Density-matrix bounds for nitrosyl cyanide (NCNO) as it twists about C–N1, (6e, 5o)

The model geometry is planar Cs, with these bond lengths in Å: N1–O 1.20; C–N1 1.31; C–N2 1.16. Angles: O–N1–C 130°, N2–C–N1 162°. Dihedral: O–N1–C–N2 180°. From there the two halves turn rigidly about C–N1, until the dihedral O–N1–C–N2 is θ = 0°, 30°, 60°, 90°, 120°, 150° and 180°. At each point H is the Coulomb Hamiltonian of 6 electrons in the 5 natural orbitals of a singlet CASSCF/cc-pVDZ solution, with 11 inner orbitals kept full. This finite model is defined by its integrals in double precision, and its lower bounds say nothing about the continuum.

Orbitals at 180° (main atomic weights):
1: mixed; O 2s 33%, N1 2s 26%, O 2p 21%
2: π(C–N); C 2p 45%, N2 2p 32%
3: π(N1–O); O 2p 50%, N1 2p 28%
4: π*(N1–O); O 2p 40%, N1 2p 37%
5: π*(C–N); C 2p 45%, N2 2p 33%

E(θ) is H's lowest singlet eigenvalue, in millihartree (mEh) from −221.486 hartree. The correlation energy will mean its depth below the restricted Hartree–Fock solution of H that is reached from Φ, the closed-shell determinant of these orbitals with most weight in that state. How do the lower bounds hold up along this path, and do MP2 or coupled cluster fall below them?

Energy bounds are rounded outwards (lower ones down, upper ones up), and MP2, CCSD and CCSD(T) energies towards E. The bounds' gaps, and the percentages that follow, come from the printed numbers, and are rounded up where marked ≤.

⟨H⟩ is linear in the one- and two-electron density matrices (the moments), so its minimum under conditions that every state obeys is a lower bound, here certified in interval arithmetic. The minimizing moments are called the optimum. With annihilators a, occupations n = a†a and their total N, ⟨B†B⟩ ≥ 0 for any linear combination B of monomials aa (D), a†a† (Q) or a†a (G). For aaa (T1) or a†aa (T2), the three-electron terms cancel in ⟨B†B + BB†⟩ ≥ 0. The moments are spin-invariant, and obey the sum rules ⟨X(N − 6)⟩ = ⟨XS_z⟩ = 0 for X = 1 or a†a.

Full CI gives the trial state Ψ, which is numerically exact, so the gaps below are the lower bounds' own slack.
θ | natural occupations | weight of Φ | correlation energy | E ≤
0° | 1.99 1.92 1.88 0.12 0.08 | 0.90 | 87.7 | −72.150
30° | 1.99 1.93 1.88 0.13 0.07 | 0.90 | 87.6 | −73.914
60° | 1.99 1.93 1.87 0.14 0.07 | 0.90 | 87.4 | −77.697
90° | 2.00 1.93 1.87 0.14 0.06 | 0.90 | 86.8 | −81.257
120° | 2.00 1.93 1.86 0.15 0.06 | 0.90 | 86.0 | −83.462
150° | 2.00 1.94 1.86 0.15 0.06 | 0.90 | 85.0 | −84.151
180° | 2.00 1.94 1.86 0.15 0.06 | 0.90 | 84.3 | −84.092

Lower bounds, with each gap as a share of the correlation energy:
θ | DQ | DQG | DQG+T1 | DQG+T1+T2
0° | −95.3 (26%) | −72.492 (0.39%) | −72.283 (0.15%) | −72.153 (0.0034%)
30° | −100.6 (30%) | −75.030 (1.3%) | −74.149 (0.27%) | −73.916 (≤ 0.0023%)
60° | −105.4 (32%) | −79.402 (2.0%) | −77.892 (0.22%) | −77.699 (≤ 0.0023%)
90° | −108.7 (32%) | −83.165 (2.2%) | −81.423 (0.19%) | −81.259 (≤ 0.0024%)
120° | −110.3 (31%) | −85.415 (2.3%) | −83.610 (0.17%) | −83.463 (≤ 0.0012%)
150° | −110.5 (31%) | −86.059 (2.2%) | −84.289 (0.16%) | −84.152 (≤ 0.0012%)
180° | −110.4 (31%) | −85.954 (2.2%) | −84.227 (0.16%) | −84.093 (≤ 0.0012%)
mean seconds | 0.03 | 0.04 | 0.07 | 0.3

Next is the DQG optimum, uncertified. An eigenvalue is the least value of a condition's mean square over B with coefficients of norm 1 (– if above −10⁻⁵).
θ | DQG gap | largest difference from Ψ's occupations | T1 eigenvalue | T2 eigenvalue | gap closed by T1
0° | 0.342 | 0.0006 | −0.00073 | −0.0011 | 61%
30° | 1.116 | 0.0020 | −0.0036 | −0.0065 | 79%
60° | 1.705 | 0.0023 | −0.0062 | −0.010 | 89%
90° | 1.908 | 0.0033 | −0.0070 | −0.011 | 91%
120° | 1.953 | 0.0036 | −0.0070 | −0.011 | 92%
150° | 1.908 | 0.0037 | −0.0068 | −0.011 | 93%
180° | 1.862 | 0.0037 | −0.0065 | −0.010 | 93%

At 0°, Ψ has the leading weights |22200⟩ 0.902, |22020⟩ 0.057, |20202⟩ 0.036 (digits are occupations of that point's natural orbitals, in order). The DQG optimum violates T2, for example on orbitals 2 [in-plane π(C–N2)], 4 [π*(N1–O)] and 5 [in-plane π*(C–N2)]. For B = a†₄↓a₅↑a₂↑ (braces are anticommutators), {B†, B} = n₂↑(1−n₄↓)n₅↑ + (1−n₂↑)n₄↓(1−n₅↑) = n₄↓ − n₂↑n₄↓ + n₂↑n₅↑ − n₄↓n₅↑ has the mean 0.0001 in Ψ, but −0.0004 in that optimum. Alone, this inequality, the better of two tried, gives E ≥ −72.446, closing 13% of the gap.

At 120°, where the DQG gap is largest in mEh, Ψ has the leading weights |22200⟩ 0.898, |22020⟩ 0.049, |21111⟩ 0.023. The DQG optimum violates T2, for example on orbitals 2 [π(C–N)], 4 [π*(N1–O)] and 5 [π*(C–N)]. Take B₁ = a†₂↓a₄↑a₂↑ and B₂ = a†₅↓a₅↑a₄↑.
rounded mean of | Ψ | DQG
{B₁†, B₁} = n₂↑(1−n₂↓)n₄↑ + (1−n₂↑)n₂↓(1−n₄↑) = n₂↓ − n₂↑n₂↓ + n₂↑n₄↑ − n₂↓n₄↑ | 0.0091 | 0.0033
{B₂†, B₂} = n₄↑n₅↑(1−n₅↓) + (1−n₄↑)(1−n₅↑)n₅↓ | 0.0012 | 0.0006
{B₁†, B₂} = −[n₄↑ + (1−n₄↑)]a†₂↑a†₅↓a₅↑a₂↓ = −a†₂↑a†₅↓a₅↑a₂↓ | −0.0029 | −0.0046
In the last column the cross term's size exceeds the Cauchy–Schwarz limit √(0.0033×0.0006) = 0.0014. For B = B₁ + B₂, ⟨B†B + BB†⟩ = 0.0033 + 0.0006 − 2×0.0046 = −0.0053, against 0.0045 in Ψ. Alone, this 2×2 block gives E ≥ −85.015, closing 20% of the gap.

That optimum also violates T1, for example on orbitals 2 [π(C–N)], 3 [π(N1–O)] and 5 [π*(C–N)]. Take B₁ = a₅↑a₃↑a₂↓ and B₂ = a₅↓a₃↑a₂↑.
rounded mean of | Ψ | DQG
{B₁†, B₁} = n₂↓n₃↑n₅↑ + (1−n₂↓)(1−n₃↑)(1−n₅↑) = 1 − n₂↓ − n₃↑ − n₅↑ + n₂↓n₃↑ + n₂↓n₅↑ + n₃↑n₅↑ | 0.0096 | 0.0039
{B₂†, B₂} = n₂↑n₃↑n₅↓ + (1−n₂↑)(1−n₃↑)(1−n₅↓) | 0.0016 | 0.0011
{B₁†, B₂} = [n₃↑ + (1−n₃↑)]a†₂↓a†₅↑a₅↓a₂↑ = a†₂↓a†₅↑a₅↓a₂↑ | 0.0029 | 0.0046
In the last column the cross term's size exceeds the Cauchy–Schwarz limit √(0.0039×0.0011) = 0.0021. For B = B₁ − B₂, ⟨B†B + BB†⟩ = 0.0039 + 0.0011 − 2×0.0046 = −0.0042, against 0.0054 in Ψ. Alone, this 2×2 block gives E ≥ −85.164, closing 13% of the gap.

At 180°, Ψ has the leading weights |22200⟩ 0.900, |22020⟩ 0.051, |21111⟩ 0.022. The DQG optimum violates T2, for example on orbitals 2 [π(C–N)], 4 [π*(N1–O)] and 5 [π*(C–N)]. Take B₁ = a†₂↓a₄↑a₂↑ and B₂ = a†₅↓a₅↑a₄↑.
rounded mean of | Ψ | DQG
{B₁†, B₁} = n₂↑(1−n₂↓)n₄↑ + (1−n₂↑)n₂↓(1−n₄↑) = n₂↓ − n₂↑n₂↓ + n₂↑n₄↑ − n₂↓n₄↑ | 0.0082 | 0.0031
{B₂†, B₂} = n₄↑n₅↑(1−n₅↓) + (1−n₄↑)(1−n₅↑)n₅↓ | 0.0013 | 0.0007
{B₁†, B₂} = −[n₄↑ + (1−n₄↑)]a†₂↑a†₅↓a₅↑a₂↓ = −a†₂↑a†₅↓a₅↑a₂↓ | −0.0029 | −0.0044
In the last column the cross term's size exceeds the Cauchy–Schwarz limit √(0.0031×0.0007) = 0.0015. For B = B₁ + B₂, ⟨B†B + BB†⟩ = 0.0031 + 0.0007 − 2×0.0044 = −0.0050, against 0.0037 in Ψ. Alone, this 2×2 block gives E ≥ −85.550, closing 22% of the gap.

That optimum also violates T1, for example on orbitals 2 [π(C–N)], 3 [π(N1–O)] and 5 [π*(C–N)]. Take B₁ = a₅↑a₃↑a₂↓ and B₂ = a₅↓a₃↑a₂↑.
rounded mean of | Ψ | DQG
{B₁†, B₁} = n₂↓n₃↑n₅↑ + (1−n₂↓)(1−n₃↑)(1−n₅↑) = 1 − n₂↓ − n₃↑ − n₅↑ + n₂↓n₃↑ + n₂↓n₅↑ + n₃↑n₅↑ | 0.0085 | 0.0035
{B₂†, B₂} = n₂↑n₃↑n₅↓ + (1−n₂↑)(1−n₃↑)(1−n₅↓) | 0.0017 | 0.0011
{B₁†, B₂} = [n₃↑ + (1−n₃↑)]a†₂↓a†₅↑a₅↓a₂↑ = a†₂↓a†₅↑a₅↓a₂↑ | 0.0029 | 0.0044
In the last column the cross term's size exceeds the Cauchy–Schwarz limit √(0.0035×0.0011) = 0.0020. For B = B₁ − B₂, ⟨B†B + BB†⟩ = 0.0035 + 0.0011 − 2×0.0044 = −0.0042, against 0.0044 in Ψ. Alone, this 2×2 block gives E ≥ −85.703, closing 13% of the gap.

MP2, CCSD (iterated from the CISD amplitudes) and CCSD(T) are floating-point values for the same H, on the restricted Hartree–Fock solution that Φ relaxes to. A ? means that the printed bounds do not decide. Unmarked values lie above E.
θ | HOMO–LUMO gap (hartree) | MP2 | CCSD | CCSD(T)
0° | 0.62 | −33.7 | −72.137 | −72.153 ?
30° | 0.59 | −35.2 | −73.69 | −73.850
60° | 0.57 | −38.9 | −77.42 | −77.640
90° | 0.56 | −42.6 | −81.00 | −81.221
120° | 0.56 | −45.2 | −83.23 | −83.439
150° | 0.55 | −46.3 | −83.93 | −84.133
180° | 0.55 | −46.6 | −83.88 | −84.076
None of the values shown falls below a lower bound.

One point's lower bound and another's upper bound enclose E(0°) − E(150°), which the trial energies put at 12.001.
conditions | at least | at most | width over that
DQG | −72.492 − (−84.151) = 11.659 | −72.150 − (−86.059) = 13.909 | 19%
DQG+T1 | −72.283 − (−84.151) = 11.868 | −72.150 − (−84.289) = 12.139 | 2.3%
DQG+T1+T2 | −72.153 − (−84.151) = 11.998 | −72.150 − (−84.152) = 12.002 | 0.033%
DQG+T1+T2 proves that 150° is the lowest of these points in this orbital space, whereas DQG+T1 cannot rule out 180°.